Is Seidl's plan optimal for three electrons with a softened Coulomb repulsion?

On a continuous line, the unit cells from x = 0 to 13 have constant densities ρ = A 0.1, B 0.2, C 0.2, D 0.3, E 0.4, F 0.4, G 0.4, H 0.3, J 0.2, K 0.2, L 0.1, M 0.1, P 0.1. Pairs at distance d repel with w = 1/√(d² + 30.25). V is the least mean repulsion of any plan, a joint distribution of the 3 positions with density ρ.

Bounds on V are rounded outwards (lower ones down, upper ones up), and percentages come from the printed numbers. Numbers after “at least” are rounded down, and those after “within” up, as is the constant κ.

With ∫xρ = 17.8 and ∫x²ρ = 132.00, the mean d² of a pair is at most (132.00 − 316.84/3) ≈ 26.4, which would need a fixed centre of mass. As w is falling and convex in d², V ≥ 0.398.

The running totals of ρ are 0.1, 0.3, 0.5, 0.8, 1.2, 1.6, 2, 2.3, 2.5, 2.7, 2.8, 2.9, 3. Seidl's plan puts particles where they reach t, t + 1 and t + 2, for t uniform in (0, 1), moving linearly through
t | positions | repulsion, at the unrounded positions
0 | 0, 4.5, 7 | 0.419
0.1 | 1, 4.75, 7.33 | 0.434
0.2 | 1.5, 5, 7.67 | 0.438
0.3 | 2, 5.25, 8 | 0.442
0.5 | 3, 5.75, 9 | 0.442
0.6 | 3.33, 6, 9.5 | 0.438
0.7 | 3.67, 6.25, 10 | 0.434
0.8 | 4, 6.5, 11 | 0.419
0.9 | 4.25, 6.75, 12 | 0.402
1 | 4.5, 7, 13 | 0.387
Integrating over t gives V ≤ 0.42935960. The plan would be optimal if w were convex in d, but w is concave below d ≈ 3.89. The tangent at d = 7 stays under w down to 0, and using it on that stretch makes w convex and gives V ≥ 0.41546647. The two differ because neighbours come within 2.50.

A plan on cell centres becomes a continuous one, with the same distances, when all particles slide together across their cells. This one gives V ≤ 0.42631:
probability | cells | d | repulsion, rounded
0.1 | AGH | 6, 7, 1 | 0.12286 + 0.11233 + 0.17889 = 0.41408
0.2 | BGH | 5, 6, 1 | 0.13453 + 0.12286 + 0.17889 = 0.43628
0.1 | CFJ | 3, 6, 3 | 0.15962 + 0.12286 + 0.15962 = 0.44210
0.1 | CGJ | 4, 6, 2 | 0.14704 + 0.12286 + 0.17087 = 0.44077
0.2 | DFK | 2, 6, 4 | 0.17087 + 0.12286 + 0.14704 = 0.44077
0.1 | DFP | 2, 9, 7 | 0.17087 + 0.09481 + 0.11233 = 0.37801
0.1 | EEL | 0, 6, 6 | 0.18182 + 0.12286 + 0.12286 = 0.42754
0.1 | EEM | 0, 7, 7 | 0.18182 + 0.11233 + 0.11233 = 0.40648

For a lower bound, take any plan and round each coordinate up or down at random, independently and without bias, to a mesh of spacing h. That adds a variance of h²/6 on average, so if w″ ≤ κ the repulsion rises by at most κh²/6 for each pair, or κh²/2 in all. Here w″ peaks at d² = 45.375, and κ = 0.00122 suffices. Whatever the plan, each cell's weight goes equally to its ends, giving node occupations m. So for any potential u on the nodes, the rounded plan costs at least the mesh bound, Σmu + min(repulsion − Σu), minimized over all their configurations. For h = 1, with an optimal u rounded:
x = 0, 1, 2, 3, 4, 5, 6, 7, 8, 9, 10, 11, 12, 13: m = 0.05, 0.15, 0.2, 0.25, 0.35, 0.4, 0.4, 0.35, 0.25, 0.2, 0.15, 0.1, 0.1, 0.05; u = 0.025, 0.04606, 0.06909, 0.09328, 0.11188, 0.12302, 0.12434, 0.11985, 0.10555, 0.08269, 0.05959, 0.03738, 0.01753, 0
Rounded down, Σmu is 0.282701 and the minimum is 0.141776, with particles at 1, 7 and 7.

Finer meshes, with upper bounds from sliding plans across cells of side h (the best of which stands for V in gap/V), give
h | nodes | mesh bound | κh²/2, rounded up | V ≥ | V ≤ | gap/V | time
1 | 14 | 0.42447 | 0.00061 | 0.42386 | 0.42631 | 0.58% | 0.01 s
1/2 | 27 | 0.42521 | 0.00016 | 0.42505 | 0.42568 | 0.15% | 0.01 s
1/4 | 53 | 0.425396 | 0.000039 | 0.425357 | 0.425516 | 0.037% | 0.02 s
1/8 | 105 | 0.425444 | 0.000010 | 0.425434 | 0.425474 | 0.0094% | 0.09 s
1/16 | 209 | 0.4254562 | 0.0000024 | 0.4254538 | 0.4254638 | 0.0024% | 0.4 s
1/32 | 417 | 0.42545935 | 0.00000060 | 0.42545875 | 0.42546121 | 0.00058% | 3 s

In the finest mesh plan, particles come as close as 0.031, and the centre of mass has variance 0.56, against 1.4 in Seidl's. A particle's mean distance to its nearest neighbour, by its cell, is (uncertified)
cell | A | B | C | D | E | F | G | H | J | K | L | M | P
Seidl's plan | 4.12 | 3.50 | 3.00 | 2.62 | 2.54 | 2.79 | 2.54 | 2.62 | 3.00 | 3.50 | 4.13 | 4.88 | 5.62
mesh plan | 6.29 | 5.04 | 3.47 | 1.88 | 0.53 | 2.10 | 1.19 | 0.88 | 2.53 | 4.20 | 5.76 | 6.73 | 6.92

The best of these bounds are 0.42545875 ≤ V ≤ 0.42546121, so Seidl's plan is too high by at least 0.91%. Changing the range in w = 1/√(d² + s), and taking the better of the mesh h = 1/16 and the bounds from Seidl's plan:
s | V ≥ | V ≤ | Seidl's plan | which is
2.25 | 0.7242 | 0.7243 | 0.7243 | optimal, as the tangent at d = 1.91 leaves w unchanged at all its distances
12.25 | 0.554956 | 0.554982 | 0.555376 | too high by at least 0.070%
81 | 0.29547 | 0.29548 | 0.29824 | too high by at least 0.93%
272.25 | 0.17420 | 0.17421 | 0.17508 | too high by at least 0.49%